Which parts of the repulsion open the window

Example 1: silanethione, in 6-31G

Silanethione (H₂SSi, SMILES S=[SiH2]). Its nuclei are fixed at these points, in Å:
S 0 0 1.042
Si 0 0 −0.936
H3 0 −1.184 −1.781
H4 0 1.184 −1.781
We keep 12 electrons in 20 localized RHF/6-31G orbitals, and freeze 20 core electrons. Filled in Hartree–Fock: 1 = s(S), 2 = py(S), 3 = σ(S–Si), 4 = πx(S–Si), 5 = σ(Si–H3), 6 = σ(Si–H4). Empty: 7 = σ*(S–Si), 8 = πx*(S–Si), 9 = σ*(Si–H3), 10 = σ*(Si–H4). Outer (empty, and beyond the valence shells): 11–14 = s, px, py, pz on S; 15–18 = s, px, py, pz on Si; 19 = s on H3; 20 = s on H4.

H is the Hamiltonian in these orbitals, defined by its integrals rounded to doubles, and E₀ is its lowest singlet energy, in this finite basis and not the continuum. Energies are in millihartree, measured from the Hartree–Fock energy, rounded to −687.50569 hartree. Hartree–Fock means the solution that our iterations reach, which need not be the lowest. Bounds are proved, rounding errors included, and other numbers are only computed. The bounds are rounded outwards, and the windows between them come from the printed numbers. A solve can stop short of its optimum, usually by under 0.1 millihartree, so two solves of the same program can differ slightly.

A lower bound L comes from a semidefinite program that writes H − L as a sum of squares, plus terms that vanish at this electron number and spin. The P, Q and G conditions supply the squares O†O in which O is a sum of terms a_p a_q (P), of terms a†_p a†_q (Q), or of terms a†_p a_q and a constant (G). The T2′ condition supplies (C + u)†(C + u) + (C + v)(C + v)†, whose three-body parts cancel. Here C is a sum of cubic terms a†_p a_q a_r, and u and v are sums of single annihilators. The T1 condition supplies C†C + CC† with C a sum of terms a_p a_q a_r. For a singlet, T1 and T2′ each split by the spin of C, into a doublet and a quartet part. The quartet part of T2′ has no u or v, so it is plain T2. The dual program minimizes the energy over one- and two-electron density matrices that give the vanishing terms a zero mean and no allowed square a negative one. No real state need have these relaxed density matrices. A square's mean is a quadratic form in its coefficients, so each condition says that this form's matrix has no negative eigenvalue. To write it, we normal-order the terms with respect to Hartree–Fock, and count distinct products of spin-orbital operators as orthonormal.

In the tables of lower bounds, each row adds its own conditions to P, Q and G. T2′ there means its doublet part. Some rows restrict the index triples pqr of C, but not u and v. Occupied means filled in Hartree–Fock, and outer orbitals are the empty ones beyond the valence shells. Before the bound comes the lowest eigenvalue of the added matrix at the relaxed density matrices of P, Q and G, in thousandths. A negative eigenvalue is a violation, and any above −0.05 is shown as 0. Upper bounds come from selected-CI trial states of up to about a million determinants. For each state we try two or more choices of orbitals and starting point, suggested by a rough solve with the whole T2′ doublet, and keep the most promising. The number in brackets after each upper bound is the state's second-order perturbation correction, which estimates how far the bound is from the truth, unless the search has missed a lower state. Where a second-order correction has too many terms to sum, we estimate it from a random sample of them.

Write H as its Hartree–Fock energy plus F + V, where F is the Fock operator and V the repulsion, both normal-ordered with respect to Hartree–Fock. Without V the lower bound would be exact: the orbital energies have a gap of 363, and for any chemical potential μ in that gap, F − μ(N̂ − N) is a sum of squares, where N̂ counts the electrons and N is their number. To see what makes it inexact we now alter H, and let E₀ be the lowest singlet energy of each altered Hamiltonian.

First we replace V by λV, to see how fast each window opens. Second order (MP2) gives E₀ ≈ −109.7 λ². From the second table on, the exponent is the power of λ that the window follows since the table before, wherever both windows exceed 0.02.

At λ = 0.4, second order gives −17.6, and E₀ ≤ −18.559 (0.00).
conditions | T2′ triples | lowest eigenvalue | E₀ ≥ | window
P, Q and G alone | 0 | – | −23.309 | 4.750
T2 quartet | – | −1.3 | −20.613 | 2.054
T2′ with at most one outer index | 4000 | −3.3 | −18.875 | 0.316
T2′ in full | 8000 | −3.7 | −18.578 | 0.019

At λ = 0.6, second order gives −39.5, and E₀ ≤ −43.425 (0.00).
conditions | T2′ triples | lowest eigenvalue | E₀ ≥ | window | exponent
P, Q and G alone | 0 | – | −55.184 | 11.759 | 2.2
T2 quartet | – | −3.3 | −48.944 | 5.519 | 2.4
T2′ with at most one outer index | 4000 | −8.5 | −44.493 | 1.068 | 3.0
T2′ in full | 8000 | −9.5 | −43.529 | 0.104 | –

At λ = 0.7, second order gives −53.8, and E₀ ≤ −60.467 (−0.01).
conditions | T2′ triples | lowest eigenvalue | E₀ ≥ | window | exponent
P, Q and G alone | 0 | – | −77.356 | 16.889 | 2.3
T2 quartet | – | −4.8 | −68.769 | 8.302 | 2.6
T2′ with at most one outer index | 4000 | −12.5 | −62.248 | 1.781 | 3.3
T2′ in full | 8000 | −13.9 | −60.679 | 0.212 | 4.6

At λ = 1, second order gives −109.7, and E₀ ≤ −134.235 (−0.10).
conditions | T2′ triples | lowest eigenvalue | E₀ ≥ | window | exponent
P, Q and G alone | 0 | – | −175.682 | 41.447 | 2.5
T2 quartet | – | −11.9 | −158.176 | 23.941 | 3.0
T2′ with at most one outer index | 4000 | −31.6 | −140.910 | 6.675 | 3.7
T2′ in full | 8000 | −35.0 | −135.544 | 1.309 | 5.1

At λ = 1.2, second order gives −158.0, and E₀ ≤ −208.177 (−0.35).
conditions | T2′ triples | lowest eigenvalue | E₀ ≥ | window | exponent
P, Q and G alone | 0 | – | −277.612 | 69.435 | 2.8
T2 quartet | – | −19.0 | −254.080 | 45.903 | 3.6
T2′ with at most one outer index | 4000 | −52.7 | −222.799 | 14.622 | 4.3
T2′ in full | 8000 | −58.2 | −212.146 | 3.969 | 6.1

Now we go back to the true F and V, but keep only some classes of V's terms. The class (pq|rs) holds the terms that move one electron from q to p and another from s to r, and their adjoints, where f is a filled orbital and e an empty one.
- (fe|fe): double excitations.
- (fe|ef): exchange between a hole and a particle.
- (ff|ee): attraction between a hole and a particle.
- (ff|ff): scattering of two holes.
- (ee|ee): scattering of two particles.
- (ff|fe): a hole making a particle–hole pair.
- (ee|fe): a particle making a particle–hole pair.
We start from the double excitations alone. Each round tries adding each other class, and keeps the addition that leaves the narrowest T2′ window. We never keep the attraction without both kinds of scattering, which balance it. Before each result we give the first-order change in energy, from the previous trial state. The count of electrons is for the new trial state.

Round 1.
added | first-order change | electrons in empty orbitals | E₀ ≤ | with P, Q and G, ≥ | window | lowest T2′ eigenvalue | with T2′, ≥ | window
nothing, so (fe|fe) alone | – | 0.136 | −108.82 (−0.01) | −136.61 | 27.79 | −17.6 | −108.86 | 0.04
(fe|ef) | 40.5 | 0.074 | −81.67 (0.00) | −100.84 | 19.17 | −11.2 | −81.76 | 0.09
(ff|ee), (ff|ff) and (ee|ee) | −51.5 | 0.608 | −219.03 (−0.12) | −309.10 | 90.07 | −110.4 | −221.88 | 2.85
(ff|ff) | 30.9 | 0.081 | −86.06 (0.00) | −93.43 | 7.37 | −3.5 | −86.61 | 0.55
(ee|ee) | 28.9 | 0.084 | −87.00 (0.00) | −94.85 | 7.85 | −3.4 | −87.55 | 0.55
(ff|fe) | 0.0 | 0.172 | −117.30 (−0.06) | −156.61 | 39.31 | −23.7 | −118.08 | 0.78
(ee|fe) | 0.0 | 0.160 | −115.28 (−0.08) | −154.30 | 39.02 | −23.1 | −115.84 | 0.56
We add (fe|ef).

Round 2.
added | first-order change | electrons in empty orbitals | E₀ ≤ | with P, Q and G, ≥ | window | lowest T2′ eigenvalue | with T2′, ≥ | window
(ff|ee), (ff|ff) and (ee|ee) | −27.7 | 0.190 | −126.67 (−0.02) | −166.48 | 39.81 | −33.9 | −127.77 | 1.10
(ff|ff) | 17.3 | 0.050 | −68.00 (0.00) | −73.57 | 5.57 | −2.7 | −68.24 | 0.24
(ee|ee) | 16.4 | 0.051 | −68.48 (0.00) | −74.45 | 5.97 | −2.6 | −68.73 | 0.25
(ff|fe) | 0.0 | 0.083 | −84.71 (−0.02) | −108.65 | 23.94 | −12.6 | −85.04 | 0.33
(ee|fe) | 0.0 | 0.081 | −84.22 (−0.02) | −107.95 | 23.73 | −13.2 | −84.47 | 0.25
We add (ff|ff).

Round 3.
added | first-order change | electrons in empty orbitals | E₀ ≤ | with P, Q and G, ≥ | window | lowest T2′ eigenvalue | with T2′, ≥ | window
(ff|ee) and (ee|ee) | −30.2 | 0.190 | −126.67 (−0.02) | −166.48 | 39.81 | −33.9 | −127.77 | 1.10
(ee|ee) | 10.7 | 0.037 | −58.92 (0.00) | −61.18 | 2.26 | −1.1 | −59.16 | 0.24
(ff|fe) | 0.0 | 0.054 | −69.79 (0.00) | −76.28 | 6.49 | −2.8 | −70.13 | 0.34
(ee|fe) | 0.0 | 0.053 | −69.55 (0.00) | −76.10 | 6.55 | −2.8 | −69.91 | 0.36
We add (ee|ee).

Last, we sort V's terms by how local they are. Put each empty orbital with the filled orbital that it has the largest exchange integral with. That gives the domains {1, 11, 14}, {2, 13}, {3, 7, 18}, {4, 8, 12, 15, 16}, {5, 9, 17, 19} and {6, 10, 20}, each with one pair of electrons. We keep all of F. The only terms that the last row lacks are those that transfer two electrons between domains.
terms kept | first-order change | electrons in empty orbitals | E₀ ≤ | with P, Q and G, ≥ | window | lowest T2′ eigenvalue | with T2′, ≥ | window
all four indices in one domain | – | 0.140 | −58.69 (0.00) | −58.99 | 0.30 | −2.4 | −58.71 | 0.02
also those that leave each electron in its own domain | −0.1 | 0.165 | −90.50 (0.00) | −94.55 | 4.05 | −21.9 | −90.65 | 0.15
also those that swap electrons between two domains | 5.1 | 0.187 | −92.10 (0.00) | −102.38 | 10.28 | −13.5 | −92.35 | 0.25
also those that transfer one electron in all | −0.9 | 0.231 | −121.97 (−0.06) | −154.59 | 32.62 | −29.5 | −123.07 | 1.10

Example 2: thioformaldehyde, in 6-31G

The definitions and methods carry over from above, with every symbol now referring to this example.

Thioformaldehyde (CH₂S, SMILES C=S). Its nuclei are fixed at these points, in Å:
C 0 0 1.023
S 0 0 −0.582
H3 0 −0.922 1.59
H4 0 0.922 1.59
We keep 12 electrons in 20 localized RHF/6-31G orbitals, and freeze 12 core electrons. They are 6 filled, 4 empty valence and 10 outer.

Energies are in millihartree, measured from the Hartree–Fock energy, rounded to −436.45633 hartree.

In the tables of lower bounds, each row adds its own conditions to P, Q and G. Before the bound comes the lowest eigenvalue of the added matrix at the relaxed density matrices of P, Q and G (in the last row, of T1 and the T2 quartet at those of T2′), in thousandths.

Write H as its Hartree–Fock energy plus F + V, where F is the Fock operator and V the repulsion, both normal-ordered with respect to Hartree–Fock. Without V the lower bound would be exact: the orbital energies have a gap of 402, and for any chemical potential μ in that gap, F − μ(N̂ − N) is a sum of squares, where N̂ counts the electrons and N is their number.

First we replace V by λV, to see how fast each window opens. Second order (MP2) gives E₀ ≈ −149.7 λ².

At λ = 0.25, second order gives −9.4, and E₀ ≤ −9.554 (0.00).
conditions | T2′ triples | lowest eigenvalue | E₀ ≥ | window
P, Q and G alone | 0 | – | −11.690 | 2.136
T2′ with p empty and q and r occupied, or the reverse | 1680 | −0.7 | −9.869 | 0.315
T2′ in full | 8000 | −1.1 | −9.560 | 0.006
T2′, T1 and the T2 quartet | – | 0 | −9.560 | 0.006

At λ = 0.5, second order gives −37.4, and E₀ ≤ −39.404 (0.00).
conditions | T2′ triples | lowest eigenvalue | E₀ ≥ | window | exponent
P, Q and G alone | 0 | – | −48.785 | 9.381 | 2.1
T2′ with p empty and q and r occupied, or the reverse | 1680 | −3.2 | −42.084 | 2.680 | 3.1
T2′ in full | 8000 | −5.1 | −39.461 | 0.057 | –
T2′, T1 and the T2 quartet | – | 0 | −39.461 | 0.057 | –

At λ = 0.75, second order gives −84.2, and E₀ ≤ −92.398 (−0.02).
conditions | T2′ triples | lowest eigenvalue | E₀ ≥ | window | exponent
P, Q and G alone | 0 | – | −116.150 | 23.752 | 2.3
T2′ with p empty and q and r occupied, or the reverse | 1680 | −8.3 | −102.412 | 10.014 | 3.3
T2′ in full | 8000 | −13.5 | −92.745 | 0.347 | 4.5
T2′, T1 and the T2 quartet | – | 0 | −92.745 | 0.347 | 4.5

At λ = 1, second order gives −149.7, and E₀ ≤ −173.514 (−0.15).
conditions | T2′ triples | lowest eigenvalue | E₀ ≥ | window | exponent
P, Q and G alone | 0 | – | −222.189 | 48.675 | 2.5
T2′ with p empty and q and r occupied, or the reverse | 1680 | −17.7 | −201.554 | 28.040 | 3.6
T2′ in full | 8000 | −28.6 | −174.982 | 1.468 | 5.0
T2′, T1 and the T2 quartet | – | 0 | −174.982 | 1.468 | 5.0

At λ = 1.2, second order gives −215.6, and E₀ ≤ −264.724 (−0.49).
conditions | T2′ triples | lowest eigenvalue | E₀ ≥ | window | exponent
P, Q and G alone | 0 | – | −347.149 | 82.425 | 2.9
T2′ with p empty and q and r occupied, or the reverse | 1680 | −28.3 | −330.456 | 65.732 | 4.7
T2′ in full | 8000 | −49.1 | −268.846 | 4.122 | 5.7
T2′, T1 and the T2 quartet | – | −0.8 | −268.773 | 4.049 | 5.6

Now we go back to the true F and V, but keep only some classes of V's terms.
We start from the double excitations alone.

Round 1.
added | first-order change | electrons in empty orbitals | E₀ ≤ | with P, Q and G, ≥ | window | lowest T2′ eigenvalue | with T2′, ≥ | window
nothing, so (fe|fe) alone | – | 0.149 | −148.44 (−0.01) | −183.31 | 34.87 | −15.5 | −148.49 | 0.05
(fe|ef) | 61.4 | 0.078 | −108.17 (−0.01) | −132.36 | 24.19 | −9.9 | −108.30 | 0.13
(ff|ee), (ff|ff) and (ee|ee) | −70.7 | 0.720 | −304.60 (−0.11) | −406.70 | 102.10 | −114.6 | −307.94 | 3.34
(ff|ff) | 37.8 | 0.093 | −119.93 (0.00) | −129.85 | 9.92 | −3.0 | −120.76 | 0.83
(ee|ee) | 40.0 | 0.091 | −118.55 (0.00) | −129.10 | 10.55 | −3.1 | −119.36 | 0.81
(ff|fe) | 0.0 | 0.173 | −156.90 (−0.07) | −208.91 | 52.01 | −26.7 | −157.80 | 0.90
(ee|fe) | 0.0 | 0.198 | −164.45 (−0.06) | −223.91 | 59.46 | −33.0 | −166.01 | 1.56
We add (fe|ef).

Round 2.
added | first-order change | electrons in empty orbitals | E₀ ≤ | with P, Q and G, ≥ | window | lowest T2′ eigenvalue | with T2′, ≥ | window
(ff|ee), (ff|ff) and (ee|ee) | −35.7 | 0.206 | −166.20 (−0.03) | −213.30 | 47.10 | −27.2 | −167.38 | 1.18
(ff|ff) | 20.3 | 0.054 | −91.78 (0.00) | −99.19 | 7.41 | −2.3 | −92.11 | 0.33
(ee|ee) | 21.0 | 0.054 | −91.23 (0.00) | −99.23 | 8.00 | −2.5 | −91.57 | 0.34
(ff|fe) | 0.0 | 0.084 | −111.40 (−0.03) | −142.54 | 31.14 | −12.1 | −111.83 | 0.43
(ee|fe) | 0.0 | 0.088 | −113.35 (−0.03) | −146.48 | 33.13 | −13.1 | −113.81 | 0.46
We add (ff|ff).

Round 3.
added | first-order change | electrons in empty orbitals | E₀ ≤ | with P, Q and G, ≥ | window | lowest T2′ eigenvalue | with T2′, ≥ | window
(ff|ee) and (ee|ee) | −39.0 | 0.206 | −166.20 (−0.03) | −213.30 | 47.10 | −27.2 | −167.38 | 1.18
(ee|ee) | 14.2 | 0.040 | −79.72 (0.00) | −82.83 | 3.11 | −1.1 | −80.07 | 0.35
(ff|fe) | 0.0 | 0.057 | −93.81 (−0.01) | −102.64 | 8.83 | −2.6 | −94.26 | 0.45
(ee|fe) | 0.0 | 0.059 | −95.13 (−0.01) | −104.26 | 9.13 | −2.6 | −95.64 | 0.51
We add (ee|ee).

Example 3: dimethylsilane with its C1–Si–C3–H9 dihedral at 180°, in the valence orbitals of 6-31G

The definitions and methods carry over from above, with every symbol now referring to this example.

Dimethylsilane (C₂H₈Si, SMILES C[SiH2]C, with its heavy atoms numbered from the left), turned about its Si–C3 bond so that the dihedral C1–Si–C3–H9 is 180° (from 60°). Its nuclei are fixed at these points, in Å:
C1 1.325 −0.555 −0.783
Si −0.466 −0.191 −0.269
C3 −0.466 0.907 1.28
H4 1.359 −1.182 −1.669
H5 1.868 0.359 −1.009
H6 1.868 −1.071 0.005
H7 −1.161 −1.453 0.021
H8 −1.161 0.501 −1.364
H9 −1.478 1.137 1.604
H10 0.042 0.423 2.11
H11 0.039 1.849 1.092
We keep 20 electrons in 20 localized RHF/6-31G valence orbitals, freeze 14 core electrons and leave out everything beyond the span of the intrinsic atomic orbitals (built on a minimal ANO-RCC basis). Filled in Hartree–Fock: 1 = σ(C1–Si), 2 = σ(C1–H4), 3 = σ(C1–H5), 4 = σ(C1–H6), 5 = σ(Si–C3), 6 = σ(Si–H7), 7 = σ(Si–H8), 8 = σ(C3–H9), 9 = σ(C3–H10), 10 = σ(C3–H11). Empty: 11 = σ*(C1–Si), 12 = σ*(C1–H4), 13 = σ*(C1–H5), 14 = σ*(C1–H6), 15 = σ*(Si–C3), 16 = σ*(Si–H7), 17 = σ*(Si–H8), 18 = σ*(C3–H9), 19 = σ*(C3–H10), 20 = σ*(C3–H11).

Energies are in millihartree, measured from the Hartree–Fock energy, rounded to −369.24368 hartree.

In the tables of lower bounds, each row adds its own conditions to P, Q and G. Occupied means filled in Hartree–Fock. Before the bound comes the lowest eigenvalue of the added matrix at the relaxed density matrices of P, Q and G (in the last row, of T1 and the T2 quartet at those of T2′), in thousandths.

Write H as its Hartree–Fock energy plus F + V, where F is the Fock operator and V the repulsion, both normal-ordered with respect to Hartree–Fock. Without V the lower bound would be exact: the orbital energies have a gap of 789, and for any chemical potential μ in that gap, F − μ(N̂ − N) is a sum of squares, where N̂ counts the electrons and N is their number.

First we replace V by λV, to see how fast each window opens. Second order (MP2) gives E₀ ≈ −136.7 λ².

At λ = 0.3, second order gives −12.3, and E₀ ≤ −13.260 (0.00).
conditions | T2′ triples | lowest eigenvalue | E₀ ≥ | window
P, Q and G alone | 0 | – | −17.953 | 4.693
T1 | – | −0.8 | −15.022 | 1.762
T2′ with p occupied | 4000 | −2.0 | −13.609 | 0.349
T2′ in full | 8000 | −2.5 | −13.268 | 0.008
T2′, T1 and the T2 quartet | – | 0 | −13.268 | 0.008

At λ = 0.6, second order gives −49.2, and E₀ ≤ −57.881 (−0.01).
conditions | T2′ triples | lowest eigenvalue | E₀ ≥ | window | exponent
P, Q and G alone | 0 | – | −78.995 | 21.114 | 2.2
T1 | – | −3.9 | −65.253 | 7.372 | 2.1
T2′ with p occupied | 4000 | −9.8 | −60.444 | 2.563 | 2.9
T2′ in full | 8000 | −12.1 | −58.000 | 0.119 | –
T2′, T1 and the T2 quartet | – | 0 | −58.000 | 0.119 | –

At λ = 0.75, second order gives −76.9, and E₀ ≤ −94.991 (−0.03).
conditions | T2′ triples | lowest eigenvalue | E₀ ≥ | window | exponent
P, Q and G alone | 0 | – | −130.212 | 35.221 | 2.3
T1 | – | −6.9 | −107.337 | 12.346 | 2.3
T2′ with p occupied | 4000 | −17.0 | −100.342 | 5.351 | 3.3
T2′ in full | 8000 | −21.0 | −95.316 | 0.325 | 4.5
T2′, T1 and the T2 quartet | – | 0 | −95.316 | 0.325 | 4.5

At λ = 1, second order gives −136.7, and E₀ ≤ −185.199 (−0.19).
conditions | T2′ triples | lowest eigenvalue | E₀ ≥ | window | exponent
P, Q and G alone | 0 | – | −255.732 | 70.533 | 2.4
T1 | – | −14.9 | −211.184 | 25.985 | 2.6
T2′ with p occupied | 4000 | −36.4 | −200.297 | 15.098 | 3.6
T2′ in full | 8000 | −44.8 | −186.546 | 1.347 | 4.9
T2′, T1 and the T2 quartet | – | 0 | −186.546 | 1.347 | 4.9

At λ = 1.25, second order gives −213.6, and E₀ ≤ −322.851 (−0.85).
conditions | T2′ triples | lowest eigenvalue | E₀ ≥ | window | exponent
P, Q and G alone | 0 | – | −448.500 | 125.649 | 2.6
T1 | – | −29.0 | −373.610 | 50.759 | 3.0
T2′ with p occupied | 4000 | −68.8 | −359.644 | 36.793 | 4.0
T2′ in full | 8000 | −85.4 | −327.540 | 4.689 | 5.6
T2′, T1 and the T2 quartet | – | 0 | −327.540 | 4.689 | 5.6

Now we go back to the true F and V, but keep only some classes of V's terms.
We start from all of them. Each round tries removing each class but the double excitations, and keeps the removal that leaves the narrowest T2′ window.

Round 1.
removed | first-order change | electrons in empty orbitals | E₀ ≤ | with P, Q and G, ≥ | window | lowest T2′ eigenvalue | with T2′, ≥ | window
(fe|ef) | −49.3 | 0.458 | −264.94 (−0.82) | −399.11 | 134.17 | −103.4 | −267.82 | 2.88
(ff|ee) | 263.2 | 0.041 | −80.07 (−0.01) | −83.64 | 3.57 | −1.2 | −80.49 | 0.42
(ff|ff) and (ff|ee) | 192.2 | 0.057 | −93.71 (−0.01) | −103.97 | 10.26 | −2.5 | −94.17 | 0.46
(ee|ee) and (ff|ee) | 196.2 | 0.056 | −92.65 (−0.01) | −102.32 | 9.67 | −2.4 | −93.09 | 0.44
(ff|fe) | 2.1 | 0.259 | −193.46 (−0.32) | −330.05 | 136.59 | −75.3 | −197.07 | 3.61
(ee|fe) | 1.0 | 0.263 | −194.16 (−0.32) | −326.75 | 132.59 | −78.3 | −197.61 | 3.45
We remove (ff|ee).

Round 2.
removed | first-order change | electrons in empty orbitals | E₀ ≤ | with P, Q and G, ≥ | window | lowest T2′ eigenvalue | with T2′, ≥ | window
(fe|ef) | −10.4 | 0.055 | −92.88 (−0.01) | −97.44 | 4.56 | −1.5 | −93.54 | 0.66
(ff|ff) | −11.5 | 0.057 | −93.71 (−0.01) | −103.97 | 10.26 | −2.5 | −94.17 | 0.46
(ee|ee) | −10.7 | 0.056 | −92.65 (−0.01) | −102.32 | 9.67 | −2.4 | −93.09 | 0.44
(ff|fe) | 0.2 | 0.042 | −80.84 (−0.01) | −85.13 | 4.29 | −1.2 | −81.29 | 0.45
(ee|fe) | 0.1 | 0.042 | −80.90 (−0.01) | −85.22 | 4.32 | −1.2 | −81.35 | 0.45
We remove (ee|ee).

Round 3.
removed | first-order change | electrons in empty orbitals | E₀ ≤ | with P, Q and G, ≥ | window | lowest T2′ eigenvalue | with T2′, ≥ | window
(fe|ef) | −13.4 | 0.077 | −109.60 (−0.03) | −122.14 | 12.54 | −3.2 | −110.32 | 0.72
(ff|ff) | −15.7 | 0.083 | −112.13 (−0.03) | −147.78 | 35.65 | −14.6 | −112.36 | 0.23
(ff|fe) | 0.3 | 0.057 | −93.79 (−0.02) | −105.43 | 11.64 | −2.6 | −94.30 | 0.51
(ee|fe) | 0.2 | 0.057 | −93.86 (−0.02) | −105.06 | 11.20 | −2.5 | −94.33 | 0.47
We remove (ff|ff).

Last, we sort V's terms by how local they are. Put each empty orbital with the filled orbital that it has the largest exchange integral with. That gives the domains {1, 11}, {2, 12}, {3, 13}, {4, 14}, {5, 15}, {6, 16}, {7, 17}, {8, 18}, {9, 19} and {10, 20}, each with one pair of electrons. We keep all of F. The only terms that the last row lacks are those that transfer two electrons between domains.
terms kept | first-order change | electrons in empty orbitals | E₀ ≤ | with P, Q and G, ≥ | window | lowest T2′ eigenvalue | with T2′, ≥ | window
all four indices in one domain | – | 0.172 | −129.33 (0.00) | −129.77 | 0.44 | −13.6 | −129.34 | 0.01
also those that leave each electron in its own domain | −0.2 | 0.189 | −160.02 (0.00) | −163.26 | 3.24 | −26.8 | −160.16 | 0.14
also those that swap electrons between two domains | 9.6 | 0.205 | −160.64 (−0.01) | −174.70 | 14.06 | −19.0 | −160.86 | 0.22
also those that transfer one electron in all | −1.4 | 0.222 | −174.37 (−0.07) | −210.58 | 36.21 | −34.1 | −175.09 | 0.72